Ground-state phase diagram of the hard-core lattice gas on the rectangular lattice

The infinite rectangular lattice consists of the integer points (x, y), with metric R² = x² + 2y². Each site has an occupation n = 0 or 1, and H = Σ V nᵢnⱼ − Σ μ nᵢ, counting each pair once, with couplings labelled by symmetry class. No two particles may form a pair of class 1, 2 or 3.

class | R² | example | pairs per site
1 | 1 | (0,0) to (1,0) | 1
2 | 2 | (0,0) to (0,1) | 1
3 | 3 | (0,0) to (1,1) | 2
4 | 4 | (0,0) to (2,0) | 1
5 | 6 | (0,0) to (2,1) | 2
7 | 9 | (0,0) to (1,2) | 2

Bound the ground-state energy per site, E₀, for all real V₄, V₅, V₇ and μ.

With spatial averages θ = ⟨n⟩ and P = ⟨nᵢnⱼ⟩, the energy per site is E = −μθ + V₄P₄ + 2V₅P₅ + 2V₇P₇. An inequality that holds in every state of a small cluster can be averaged over all the cluster's symmetry images. That makes it a linear constraint on these moments in any configuration, periodic or not. Below, a, b, c, … are the values on a cluster's sites, in order, and brackets give the classes of their pairs.

On the right triangle a (0,0), b (2,0), c (0,1) [ac excluded; ab in class 4; bc in 5], the integer N = a−b+c has ⟨N⟩ = θ and ⟨N²⟩ = 3θ − 2P₄ − 2P₅, so N(N−1) ≥ 0 gives L₁ = θ − P₄ − P₅ ≥ 0.
On the right triangle a (0,0), b (2,1), c (1,2) [bc excluded; ab in 5; ac in 7], (b+c−a)(b+c−a−1) ≥ 0 gives L₂ = θ − P₅ − P₇ ≥ 0.
On (0,0), (2,0), (1,2) [ab in 4; ac, bc in 7], (a+b−c)(a+b−c−1) ≥ 0 gives L₃ = θ + P₄ − 2P₇ ≥ 0.
On a (0,0), b (1,0), c (2,0), d (0,1), e (1,1), f (2,1) [ab, ad, ae, bc, bd, be, bf, ce, cf, de, ef excluded; ac, df in 4; af, cd in 5], N = a+b+c+d+e+f has ⟨N⟩ = 6θ and ⟨N²⟩ = 6θ + 4P₄ + 4P₅, so (N−1)(N−2) ≥ 0 gives L₄ = 1 − 6θ + 2P₄ + 2P₅ ≥ 0.

These, with the obvious P₄ ≥ 0, P₅ ≥ 0 and P₇ ≥ 0, enclose a polytope with 7 vertices. As E is linear, its least value at a vertex bounds E₀ from below.

vertex | k with Lₖ = 0 | θ | P₄ | P₅ | P₇ | E
I | 1, 2, 3 | 0 | 0 | 0 | 0 | 0
II | 1, 2, 3, 4 | 1/4 | 1/4 | 0 | 1/4 | (V₄ + 2V₇ − μ)/4
III | 1, 4 | 1/4 | 1/4 | 0 | 0 | (V₄ − μ)/4
IV | 1, 2, 4 | 1/4 | 0 | 1/4 | 0 | (2V₅ − μ)/4
V | 2, 3, 4 | 1/5 | 0 | 1/10 | 1/10 | (V₅ + V₇ − μ)/5
VI | 3, 4 | 1/6 | 0 | 0 | 1/12 | (V₇ − μ)/6
VII | 4 | 1/6 | 0 | 0 | 0 | −μ/6

Periodic structures realize these:
I: the empty lattice.
II: particles only where 2x + y ≡ 0 mod 4 (4-site cell).
III: particles only at (0,0), with periods (2,0), (0,2) (4-site cell).
IV: particles only where x + 2y ≡ 0 mod 4 (4-site cell).
V: particles only where 2x − y ≡ 0 mod 5 (5-site cell).
VI: particles only where 2x − y ≡ 0 mod 6 (6-site cell).
VII: particles only where 2x + 3y ≡ 0 mod 6 (6-site cell).

As all 7 are realized, the bound is always exact. A realized vertex is a ground state wherever no adjacent vertex (in brackets) is lower, for example:
V: μ ≥ V₅ + V₇ (I), 5V₄ + 6V₇ ≥ 4V₅ + μ (II), 6V₅ ≥ 4V₇ + μ (IV), μ ≥ 6V₅ + V₇ (VI).
VI: μ ≥ V₇ (I), 3V₄ + 4V₇ ≥ μ (II), 6V₅ + V₇ ≥ μ (V), V₇ ≤ 0 (VII).
VII: μ ≥ 0 (I), 3V₄ ≥ μ (III), 6V₅ ≥ μ (IV), V₇ ≥ 0 (VI).

The last table starts from the box in which each moment has its own range, and admits the Lₖ by cluster size. It counts the region's vertices and those that a structure realizes. The searches whose results were kept took 0.01 s, with candidate clusters and inequalities already listed.

inequalities | vertices | realized | relative volume
none | 16 | 1 | 6010
up to 3 sites | 7 | 1 | 438
up to 6 sites | 7 | 7 | 1.00